The Neumann gap of a polyomino of 21 squares

· A B · · · ·
· C D E F · ·
· G H I J K L
M N O P Q · ·
· R S T · · ·
· · U · · · ·

With ∂ψ/∂n = 0 on the boundary of these 21 unit squares, the continuum −∇² has λ₁ = 0. Bound λ₂. Where does the comparison with a graph lose?

Bounds are rounded outwards (lower ones down, upper ones up). Widths come from the printed bounds.

Let m be the mean of ψ on a square. Over adjacent pairs, Σ(m − m′)² ≤ ∫|∇ψ|², and the variance within the squares is at most ∫|∇ψ|²/π². Adding the variances between and within them gives 1/λ₂ ≤ 1/a + 1/π², where a is the gap of the squares' graph Laplacian.

Dropping AC, CG, EI, FJ, NO, OP, PQ, RS and ST leaves a tree. Join every pair of squares by its path. By Cauchy–Schwarz, 21/a is at most the largest total length of the paths through one link.

link | smaller side | sizes | each side's summed distances to it | total length
HI | IJKLPQT | 7, 14 | 11, 28 | 7×14 + 14×11 + 7×28 = 448
DH | ABCDEF | 6, 15 | 7, 33 | 6×15 + 15×7 + 6×33 = 393
IJ | JKLQ | 4, 17 | 4, 45 | 4×17 + 17×4 + 4×45 = 316
GH | GMNR | 4, 17 | 5, 37 | 4×17 + 17×5 + 4×37 = 301
GN | MNR | 3, 18 | 2, 54 | 3×18 + 18×2 + 3×54 = 252
HO | OSU | 3, 18 | 3, 40 | 3×18 + 18×3 + 3×40 = 228
JK | KL | 2, 19 | 1, 63 | 2×19 + 19×1 + 2×63 = 183
OS | SU | 2, 19 | 1, 58 | 2×19 + 19×1 + 2×58 = 173
BD | AB | 2, 19 | 1, 52 | 2×19 + 19×1 + 2×52 = 161
DE | EF | 2, 19 | 1, 52 | 2×19 + 19×1 + 2×52 = 161
IP | PT | 2, 19 | 1, 50 | 2×19 + 19×1 + 2×50 = 157
KL | L | 1, 20 | 0, 82 | 20 + 82 = 102
SU | U | 1, 20 | 0, 77 | 20 + 77 = 97
MN | M | 1, 20 | 0, 73 | 20 + 73 = 93
NR | R | 1, 20 | 0, 73 | 20 + 73 = 93
AB | A | 1, 20 | 0, 71 | 20 + 71 = 91
EF | F | 1, 20 | 0, 71 | 20 + 71 = 91
PT | T | 1, 20 | 0, 69 | 20 + 69 = 89
JQ | Q | 1, 20 | 0, 65 | 20 + 65 = 85
CD | C | 1, 20 | 0, 54 | 20 + 54 = 74

So a ≥ 3/64 and λ₂ ≥ 0.0466. The full Laplacian has the diagonal (2, 2, 3, 4, 3, 2, 3, 4, 4, 4, 2, 1, 1, 4, 4, 4, 2, 2, 4, 2, 1). With 0.24 taken off it, the pivots are 1.76, 1.19, 1.92, 1.79, 2.20, 1.31, 1.79, 1.62, 1.58, 1.11, 0.858, −0.405, 0.760, 2.33, 3.68, 3.95, 1.47, 1.01, 1.85, 1.07, 0.0036. Only L's is negative, so a > 0.24 and λ₂ ≥ 0.234. From above, try a bilinear ψ with these corner values:

 · −4 −4 −3  ·  ·  ·  ·
 · −4 −3 −1  5  7  ·  ·
 · −5 −4  0  5 11 20 23
−9 −7 −5 −1  4 10 20 23
−9 −8 −6 −3  1  5  ·  ·
 · −8 −7 −5 −3  ·  ·  ·
 ·  · −7 −7  ·  ·  ·  ·

Summed from A to U, ∫|∇ψ|² = (4 + 28 + 12 + 58 + 184 + 136 + 28 + 102 + 156 + 222 + 544 + 54 + 16 + 30 + 88 + 160 + 250 + 16 + 52 + 112 + 16)/6 = 378, ∫ψ² = (508 + 286 + 582 + 172 + 274 + 1828 + 1006 + 276 + 222 + 2136 + 8644 + 16668 + 2458 + 1536 + 550 + 82 + 1024 + 1900 + 1018 + 280 + 1528)/36 = 7163/6 and ∫ψ = 1/2. Without its mean, ψ gives λ₂ ≤ 0.317. On triangles of diameter h, Crouzeix–Raviart elements with Liu's correction, and conforming linear ones, give these lower and upper bounds:

h | edges | lower | upper | width/upper | time
1 | 139 | 0.259 | 0.314 | 18% | 10 ms
1/2 | 530 | 0.273 | 0.295 | 7.5% | 20 ms
1/4 | 2068 | 0.2791 | 0.2872 | 2.8% | 50 ms
1/8 | 8168 | 0.2814 | 0.2846 | 1.1% | 0.3 s (also bounding λ₃ to λ₆)

Test each step on an accurate normalized trial state, of energy 0.2830 (uncertified). Its Σ(m − m′)² is 0.2394, which is 85% of that energy. Its means carry 97.8% of the norm, and their Rayleigh quotient on the graph is 0.245, against a ≈ 0.240. The largest jumps in m are 0.24 at JK, 0.17 at KL, 0.16 at IJ and 0.14 at PQ.